Stability against breakup of charges (+2, +2, −1, −1, −2) of masses (10, 10, 1, 1, 1)

Five point charges move in continuous three-dimensional space, with H = Σ pᵢ²/2mᵢ + Σᵢ<ⱼ qᵢqⱼ/rᵢⱼ and ħ = 1. Particles 1 to 5 have charges +2, +2, −1, −1, −2 and masses 10, 10, 1, 1, 1. E is the bottom of the spectrum, at zero total momentum, with identical particles symmetric in space. Labels such as 13 name groups of particles. Is there a bound state, and by how much?

All bounds are rounded outwards (lower ones down, upper ones up), with T rounded up. Percentages come from the printed numbers and, except the first trial function's, are rounded down.

By the HVZ theorem the continuum starts at the lowest breakup into two fragments. A trial energy proves binding only against lower bounds on those. A fragment with no attraction counts as 0, and a pair with attraction −g/r and ν = 1/mᵢ + 1/mⱼ has −g²/(2ν). Triples are bounded below by a verified local energy (Barta) or by their pairs, and quadruples by a splitting into triples. Upper bounds come from Gaussians or from their own breakups. Rounded outwards:
13, 14, 23, 24: g = 2, ν = 1.1, energy [−1.8182, −1.8181]
15, 25: g = 4, ν = 1.1, energy [−7.2728, −7.2727]
123, 124: [−1.8210, −1.8181], not shown to be below its pair 13
125: [−8.0524, −8.0287], at least 10% below its pair 15
134, 234: [−2.6351, −2.6300], at least 44% below its pair 13
135, 145, 235, 245: [−7.2840, −7.2727], not shown to be below its pair 15
1234: [−3.7136, −3.6363]
1235, 1245: [−10.9945, −9.8856]
1345, 2345: [−7.2850, −7.2727]

The breakups, up to symmetry, are:
fragments | their charges | energy
134 + 25 | 0, 0 | [−9.9079, −9.9027]
1235 + 4 | +1, −1 | [−10.9945, −9.8856]
135 + 24 | −1, +1 | [−9.1022, −9.0908]
125 + 34 | +2, −2 | [−8.0524, −8.0287]
1345 + 2 | −2, +2 | [−7.2850, −7.2727]
1234 + 5 | +2, −2 | [−3.7136, −3.6363]
123 + 45 | +3, −3 | [−1.8210, −1.8181]
345 + 12 | −4, +4 | 0
The threshold is in [−10.9945, −9.9027]. If the lowest breakup has oppositely charged fragments, their 1/r tail binds them. So it's enough to get below the breakups whose fragments aren't oppositely charged, which lie at or above −9.9079 (134 + 25).

A first trial function is exp(−Σ aᵢⱼrᵢⱼ²), with a₁₃ = a₁₄ = a₂₃ = a₂₄ = 0.30, a₁₅ = a₂₅ = 1.6 and the rest zero. Its kinetic energy is (3/2)Σaν ≈ (3/2)(4 × 0.30 × 1.1 + 2 × 1.6 × 1.1) ≈ 7.26. Each ⟨1/r⟩ is √(8/(πΩ)), where Ω is the pair's resistance in a network of conductances aᵢⱼ: Ω₁₂ = 0.9091, Ω₁₃ = Ω₁₄ = Ω₂₃ = Ω₂₄ = 1.894, Ω₁₅ = Ω₂₅ = 0.5398, Ω₃₄ = 3.333, Ω₃₅ = Ω₄₅ = 1.979. The potential energy is 4 × 1.674 − 8 × 1.160 − 8 × 2.172 + 0.8741 + 4 × 1.134 ≈ −14.55. The total, about −7.29, is 34% short of −10.9945.

Sums of such Gaussians, symmetrized and with every aᵢⱼ locally optimized as a random search adds terms, under a growing cap on their widths, give in ball arithmetic the upper bounds U. Margins are relative, and rounded down.
Gaussians | U | margin below −10.9945 | below −9.9027 (no proof) | seconds
1 | −8.79 | −20.1% | −11.3% | 0.02
4 | −10.30 | −6.32% | 4.01% | 0.09
12 | −10.66 | −3.05% | 7.64% | 0.5
35 | −10.7474 | −2.25% | 8.52% | 1.5
100 | −10.7659 | −2.08% | 8.71% | 5.5
300 | −10.7683 | −2.06% | 8.74% | 36

U first passes −9.9079 with four Gaussians, so the system is bound. But U doesn't get below −10.9945, so no least binding energy is proved. A separate splitting of H into triples gives E ≥ −13.738, so the binding energy is at most 3.84.

In the last trial state (⟨1/r⟩ is rounded so as to raise the energy, and ⟨r⟩ is uncertified):
pairs | qᵢqⱼ | ⟨1/r⟩ | ⟨r⟩ | ⟨r⟩ of the pair alone
12 | +4 | 1.5910 | 0.722 | –
13, 14, 23, 24 | −2 | 1.4003 | 1.06 | 0.825
15, 25 | −4 | 2.7843 | 0.559 | 0.413
34 | +1 | 0.89350 | 1.50 | –
35, 45 | +2 | 1.1710 | 1.16 | –
Its potential energy is thus V ≤ −21.535, and its kinetic energy is found to be T ≤ 6.2269/m₁ + 6.2269/m₂ + 1.2694/m₃ + 1.2694/m₄ + 6.9844/m₅. For other masses the same state, best dilated, gives E ≤ −V²/(4T). That proves binding if it's below each breakup whose fragments don't have opposite charges, since a 1/r tail binds any that do. For a fragment of three or more, lighter particles keep the lower bound, and ones f times as heavy at worst multiply it by f. For example:
change | T | E ≤ | those breakups ≥ | verdict
m₁ × 0.8 | 10.925 | −10.612 | −9.908 (134 + 25) | bound
m₁ × 1.25 | 10.645 | −10.891 | −10.567 (134 + 25) | bound
m₃ × 0.8 | 11.086 | −10.458 | −9.908 (134 + 25) | bound
m₃ × 1.25 | 10.515 | −11.026 | −10.567 (134 + 25) | bound
m₅ × 0.8 | 12.515 | −9.264 | −8.562 (134 + 25) | bound
m₅ × 1.25 | 9.3717 | −12.371 | −11.524 (134 + 25) | bound
m₁ and m₂ × 0.8 | 11.080 | −10.463 | −9.747 (134 + 25) | bound
m₁ and m₂ × 1.25 | 10.520 | −11.020 | −10.702 (134 + 25) | bound
m₃ and m₄ × 0.8 | 11.404 | −10.166 | −9.908 (134 + 25) | bound
m₃ and m₄ × 1.25 | 10.261 | −11.299 | −10.567 (134 + 25) | bound